A hexagon in the magnetic field B = 1.5

The vertices are (2, 0), (4, 0), (6, 2), (3, 3), (1, 3) and (0, 1). Bound the lowest eigenvalue λ₁ of the continuum (−i∇ − A)², with curl A = B and hard walls.

Bounds, including that on |A|, are rounded outwards (lower ones down, upper ones up). Percentages come from the printed bounds.

The flux is 1.5×12.5/2π = 2.98 quanta. Take A = B(−0.7y + 1.1, 0.3x − 0.9).

corner | A/B | squared
(2, 0) | (1.1, −0.3) | 1.3
(4, 0) | (1.1, 0.3) | 1.3
(6, 2) | (−0.3, 0.9) | 0.9
(3, 3) | (−1, 0) | 1
(1, 3) | (−1, −0.6) | 1.36
(0, 1) | (0.4, −0.9) | 0.97

So |A| ≤ 1.17B, and by the triangle inequality no √λₙ moves faster than 1.17 per unit of B. If the bound so carried for level n exceeds Ritz value n − 1, Lehmann–Goerisch restores tight lower bounds below n. Each step thus spends at least one level. At B = 0, where Lehmann–Goerisch starts the chain from Liu's bound on a higher level, 1.7171 ≤ λ₁ ≤ 1.7172. Each row carries one bound to the next field, checks it against the Ritz value below it, and encloses λ₁ there.

at the old B | new B | carried bound | Ritz | λ₁
λ₁₇ ≥ 22.18 | 0.22 | (√22.18 − 0.2574)² ≥ 19.82 | λ₁₆ ≤ 19.75 | 1.726 to 1.727
λ₁₆ ≥ 19.61 | 0.24 | (√19.61 − 0.0234)² ≥ 19.40 | λ₁₅ ≤ 19.29 | 1.727 to 1.728
λ₁₅ ≥ 19.14 | 0.27 | (√19.14 − 0.0351)² ≥ 18.83 | λ₁₄ ≤ 18.68 | 1.730 to 1.731
λ₁₄ ≥ 18.58 | 0.34 | (√18.58 − 0.0819)² ≥ 17.88 | λ₁₃ ≤ 17.70 | 1.738 to 1.739
λ₁₃ ≥ 17.60 | 0.56 | (√17.60 − 0.2574)² ≥ 15.50 | λ₁₂ ≤ 15.40 | 1.774 to 1.775
λ₁₂ ≥ 15.36 | 0.63 | (√15.36 − 0.0819)² ≥ 14.72 | λ₁₁ ≤ 14.65 | 1.789 to 1.790
λ₁₁ ≥ 14.56 | 0.69 | (√14.56 − 0.0702)² ≥ 14.02 | λ₁₀ ≤ 13.96 | 1.803 to 1.804
λ₁₀ ≥ 13.88 | 0.92 | (√13.88 − 0.2691)² ≥ 11.94 | λ₉ ≤ 11.84 | 1.870 to 1.871
λ₉ ≥ 11.79 | 0.95 | (√11.79 − 0.0351)² ≥ 11.55 | λ₈ ≤ 11.45 | 1.880 to 1.881
λ₈ ≥ 11.42 | 1.11 | (√11.42 − 0.1872)² ≥ 10.18 | λ₇ ≤ 10.15 | 1.939 to 1.940
λ₇ ≥ 10.09 | 1.31 | (√10.09 − 0.234)² ≥ 8.658 | λ₆ ≤ 8.625 | 2.023 to 2.024
λ₆ ≥ 8.573 | 1.5 | (√8.573 − 0.2223)² ≥ 7.320 | λ₅ ≤ 6.963 | 2.11583 to 2.11588

After 12 steps with 611 quintic functions (2.6 s), 2.11583 ≤ λ₁ ≤ 2.11588, a width of 0.013% of the magnetic shift, which is about 2.11588 − 1.7171 = 0.39878. Also 3.187 ≤ λ₂ ≤ 3.189 and 4.792 ≤ λ₃ ≤ 4.793. The Landau bound λ₁ ≥ B reaches 71% of λ₁, and the diamagnetic bound, which is the field-free 1.7171, reaches 81%. Uncertified, the field-free state has the position covariance C ≈ [0.611, −0.029; −0.029, 0.267], so its shift B² det C/tr C ≈ 0.416 in the best linear gauge is 1.04 times the true one.